Energy bounds for the spin-3/2 Heisenberg chain with bronze-mean bonds

An infinite chain has spins Sₙ of length 3/2 (ħ = 1). A bond of type A adds Sₙ·Sₙ₊₁ to H, and one of type B adds −2 Sₙ·Sₙ₊₁. The letters are those of the infinite word that A → AAAB, B → A generates. Bound the ground-state energy per site, e.

Bounds are rounded outwards (lower ones down, upper ones up). Gaps come from the printed bounds.

The word begins AAABAAABAAABAAAABAAABAAA. The letter counts transform by [[3, 1], [1, 0]], with leading eigenvalue (3 + √13)/2, so A and B have frequencies (1 + √13)/6 and (5 − √13)/6. Counting longer words in the substituted ones gives theirs likewise. Share each term equally among the windows of three spins that hold it. H is the sum of the windows' operators, so e is at least the mean of their lowest levels.

bonds | frequency | operator | lowest level
AA | (−2 + √13)/3 | 0.5 S₁·S₂ + 0.5 S₂·S₃ | −3
AB | (5 − √13)/6 | 0.5 S₁·S₂ − S₂·S₃ | −3.80313
BA | (5 − √13)/6 | −S₁·S₂ + 0.5 S₂·S₃ | −3.80313

So e ≥ −3.3734.

On four spins equal shares give −3.3519. Shares may depend on the word, if they still add up along the chain. These optimized and rounded ones do better:

bonds | frequency | operator | lowest level
AAA | (−3 + √13)/2 | 0.25 S₁·S₂ + 0.5 S₂·S₃ + 0.25 S₃·S₄ | −3
AAB | (5 − √13)/6 | 0.25 S₁·S₂ + 0.75 S₂·S₃ − S₃·S₄ | −5.1257
ABA | (5 − √13)/6 | 0 | 0
BAA | (5 − √13)/6 | −S₁·S₂ + 0.75 S₂·S₃ + 0.25 S₃·S₄ | −5.1257

So e ≥ −3.2909.

From above, cut the chain into blocks in symmetrized ground states, so that cut bonds average to zero. For example, open blocks have ground energies −3.750 for A, −4.500 for B, −9.181 for AAA, −10.222 for AAB and −10.862 for ABA. Optimized cuts give e ≤ −1.963 for blocks of up to 2 spins, −2.583 for 4, −2.766 for 6 and −2.878 for 8. With up to six, the main blocks are BAAAB (32% of the spins), AAABA (15%) and ABAAA (15%). After 6 substitutions A and B become blocks of 1549 and 469 spins that tile the chain with the frequencies of A and B. On them, matrix-product states of bond dimension 16 have energies of at most −4914.22 and −1484.82, so the mean energy over the mean length gives e ≤ −3.171.

In the optimized lower bounds below, each window may pass to the next any operator on their common spins, which can beat the shares printed above. A gap is the distance to −3.171, as a fraction of |e| ≈ 3.171.

spins | words | equal shares | gap | optimized | gap | time
3 | 3 | −3.3734 | 6.4% | −3.3734 | 6.4% | 0.2 s
4 | 4 | −3.3519 | 5.7% | −3.282 | 3.5% | 0.4 s
5 | 5 | −3.289 | 3.7% | −3.233 | 2.0% | 1 s

Hence −3.233 ≤ e ≤ −3.171. The lower bound comes from the optimized windows of five spins in this table, by a separate certificate that is not printed.